An electron and a repulsive charge in a spherical cavity: hypervirial bounds

In effective atomic units, H = −½∇² + 1/r acts in the 3D continuum region r < 8, with ψ = 0 at r = 8. Use moments of the density to locate E, the second level with ℓ = 1, and its force on the wall at r = R = 8, meaning −∂E/∂R at fixed potential. Levels are counted within that sector.

Bounds, including intermediate ones, are rounded outwards (lower ones down, upper ones up). Gaps come from the printed numbers.

With r = 8x and e = 128E, u = r × (radial function) obeys −u″ + Qu = eu, where Q = 2/x² + 16/x. Let ∫u² dx = 1 and w = u′(1)². For g(0) = 0, the commutator with g∂ + ∂g gives ⟨Dg⟩ = g(1)w, where Dg = ½g‴ + 2(e − Q)g′ − Q′g. So
  g = x: w = 2e − 16⟨1/x⟩
  g = x²: w = 4e⟨x⟩ − 4⟨1/x⟩ − 48
  g = x³: w = 6e⟨x²⟩ − 5 − 80⟨x⟩
  g = x⁴: w = 8e⟨x³⟩ − 112⟨x²⟩
  g = x⁵: w = 10e⟨x⁴⟩ + 14⟨x²⟩ − 144⟨x³⟩
  g = x⁶: w = 12e⟨x⁵⟩ + 40⟨x³⟩ − 176⟨x⁴⟩
  g = x⁷: w = 14e⟨x⁶⟩ + 81⟨x⁴⟩ − 208⟨x⁵⟩
  g = x⁸: w = 16e⟨x⁷⟩ + 140⟨x⁵⟩ − 240⟨x⁶⟩
If Dg > 0 inside and g(1) ≤ 0, the two sides have opposite signs, so no level has that e. Dg is linear in e, so checking two energies excludes all between. The windows below are placed knowing the levels, from local-energy bounds.

g = 2x − 27x² + 171x³ − 598x⁴ + 1175x⁵ − 1280x⁶ + 720x⁷ − 163x⁸ has g(1) = 0 and
  x·Dg = e(4x − 108x² + 1026x³ − 4784x⁴ + 11750x⁵ − 15360x⁶ + 10080x⁷ − 2608x⁸) + 76 + 441x − 13680x² + 83426x³ − 220400x⁴ + 283600x⁵ − 172580x⁶ + 39120x⁷.
At e = 60 that is 76 + 681x − 20160x² + 144986x³ − 507440x⁴ + 988600x⁵ − 1094180x⁶ + 643920x⁷ − 156480x⁸, which stays above 0.31 on 0 < x < 1, coming closest near x = 0.56.
At e = 69 that is 76 + 717x − 21132x² + 154220x³ − 550496x⁴ + 1094350x⁵ − 1232420x⁶ + 734640x⁷ − 179952x⁸, which stays above 0.99 on 0 < x < 1, coming closest near x = 0.83.
This excludes 60 ≤ e ≤ 69.

g = 5x − 66x² + 393x³ − 1158x⁴ + 1473x⁵ − 1895x⁷ + 1751x⁸ − 503x⁹ has g(1) = 0 and
  x·Dg = e(10x − 264x² + 2358x³ − 9264x⁴ + 14730x⁵ − 26530x⁷ + 28016x⁸ − 9054x⁹) + 184 + 1203x − 31440x² + 150318x³ − 212112x⁴ − 153495x⁵ + 639300x⁶ − 530900x⁷ + 136816x⁸.
At e = 74 that is 184 + 1943x − 50976x² + 324810x³ − 897648x⁴ + 936525x⁵ + 639300x⁶ − 2494120x⁷ + 2210000x⁸ − 669996x⁹, which stays above 2 on 0 < x < 1, coming closest near x = 0.25.
At e = 77 that is 184 + 1973x − 51768x² + 331884x³ − 925440x⁴ + 980715x⁵ + 639300x⁶ − 2573710x⁷ + 2294048x⁸ − 697158x⁹, which stays above 0.96 on 0 < x < 1, coming closest near x = 0.47.
This excludes 74 ≤ e ≤ 77.

Local-energy bounds show that the second level is the only one between e = 77 and 128, with the next Δ ≈ 64.8 higher. For each degree of g, linear programs extend chains of excluded windows inwards from those two values until the steps become small, each aimed part of the way to the known level and checked exactly. On what is left, any g with g(1) = 1 puts w between the extremes of Dg.
degree | new windows | e ≥ | e ≤ | gap/Δ | w ≥ | w ≤ | seconds
4 | 0 | 77 | 128 | 0.79 | – | – | 0.05
6 | 0 | 77 | 128 | 0.79 | – | – | 0.06
8 | 1 | 77 | 128 | 0.79 | – | – | 0.09
10 | 3 | 87 | 128 | 0.63 | – | – | 0.2
12 | 15 | 93.6 | 100.7 | 0.11 | 153 | 167 | 0.5
14 | 12 | 94.90 | 95.89 | 0.015 | 155.7 | 157.7 | 0.6
16 | 14 | 95.35 | 95.51 | 0.0025 | 156.66 | 156.93 | 0.9
The best of these give 0.7449 ≤ E ≤ 0.7462, and the force w/(2R³) = w/1024 lies between 0.15298 and 0.15326.

The eigenfunction has e ≈ 95.4, ⟨1/x⟩ ≈ 2.129, ⟨x⟩ ≈ 0.5588 and ⟨x²⟩ ≈ 0.3607 (uncertified), so the first relation reads w ≈ 190.8 − 34.1 ≈ 157.